Replacing the long-range repulsion in thiazole by a short-range lower bound

The molecule is C₃H₃NS, with the SMILES c1cscn1. Its five heavy atoms, numbered in that order, have one π orbital each, and the five bonds are 1–2–3–4–5 and 1–5. The Hamiltonian is H = −t Σ hᵢⱼ + Σ εᵢnᵢ + U Σ nᵢ↑nᵢ↓ + Σ Vᵢⱼ(nᵢ − zᵢ)(nⱼ − zⱼ), where hᵢⱼ = Σσ (c†ᵢσ cⱼσ + h.c.) hops along a bond. Here t = 2.4 eV and U = 11.13 eV. The site energy εᵢ is −8 eV on sulfur 3, −2 eV on nitrogen 5, and 0 elsewhere. The core charge zᵢ is 2 on atom 3, and 1 elsewhere. The geometry is idealized as flat, with bonds of 1.4 Å and regular rings. The last sum has each pair of atoms once. At r Å apart, Vᵢⱼ is the Mataga–Nishimoto form U/(1 + Ur/14.4) rounded to 0.01 eV, which at the shortest distances gives 5.35 eV at 1.40 Å and 4.05 eV at 2.265 Å.

E₀ is the lowest energy of this finite Pariser–Parr–Pople model with six π electrons. How much of the repulsion can a short-range model keep, while staying below it as an operator?

Bounds are rounded outwards (lower ones down, upper ones up), and the uniform repulsion W is rounded down. Errors come from the printed numbers, and those marked ≤ are rounded up.

Up to one-body terms the repulsion is ½Σᵢⱼ Vᵢⱼnᵢnⱼ, with Vᵢᵢ = U. Its rows are:
atom 1: 11.13, 5.35, 4.05, 4.05, 5.35
atom 2: 5.35, 11.13, 5.35, 4.05, 4.05
atom 3: 4.05, 5.35, 11.13, 5.35, 4.05
atom 4: 4.05, 4.05, 5.35, 11.13, 5.35
atom 5: 5.35, 4.05, 4.05, 5.35, 11.13

Put xᵢ = nᵢ − ρᵢ, with ρ = (1.04, 1.16, 1.45, 1.08, 1.27) rounded from the density of H's numerical ground state, so that Σxᵢ = 0; all eigenvalues below are on such neutral vectors. If V − W is positive semidefinite on them, dropping ½x·(V − W)x can only lower the energy. This is Onsager's argument, and it leaves the repulsion W and a one-body potential. The simpler model's ground state, tried in the full H, also gives an upper bound. A uniform on-site W can be as large as V's least eigenvalue, 4.977 eV. With W = 4.97 eV, the dropped term's mean in H's numerical ground state is spread over V's eigenvectors as follows.

eigenvalue v | ⟨x²⟩ along it | ½(v − 4.97)⟨x²⟩
4.977 (2 modes together) | 1.1764 | 0.004
7.883 (2 modes together) | 0.5603 | 0.816

A small semidefinite program then chooses a W that is positive semidefinite on neutral vectors and makes that mean nearly least, and V − W ⪰ 0 is checked exactly after rounding. An on-site W tuned in the same way gave about the same mean as the uniform one, and is left out. The table has each entry where W isn't 0.

atom or pair | V | W up to one bond
1 | 11.13 | 7.08
2 | 11.13 | 7.08
3 | 11.13 | 7.08
4 | 11.13 | 7.08
5 | 11.13 | 7.08
1–2 | 5.35 | 1.30
1–5 | 5.35 | 1.30
2–3 | 5.35 | 1.30
3–4 | 5.35 | 1.30
4–5 | 5.35 | 1.30

Each interacting model's energy is certified by Cholesky factorization in every spin sector, in about 0.01 s. The best determinant found gives −16.0838 eV, which is 0.9707 eV above the last row's upper bound. Errors are measured from that bound, as shares of this correlation energy.

W | largest eigenvalue of V − W | dropped term's mean in H's state | Σ⟨nᵢ↑nᵢ↓⟩ in the simpler model | E₀ ≥ | E₀ ≤ | lower bound's error
none (Hartree) | 7.88 | 5.136 | 1.81 | −23.1334 | −15.9561 | 626%
uniform on-site | 2.91 | 0.820 | 1.55 | −17.9296 | −16.9923 | 90%
up to one bond | 0.00 | 0.000 | 1.52 | −17.0546 | −17.0545 | ≤0.02%
all of V | 0.00 | 0.000 | 1.52 | −17.0546 | −17.0545 | –

Cutting V off in the fluctuations x, while keeping the one-body potential, isn't safe. Taking U alone or U and the bonds' Vᵢⱼ as W leaves least eigenvalues of −6.15 and −6.55 eV in V − W, and gives energies of about −13.210 and −17.052 eV, both above E₀.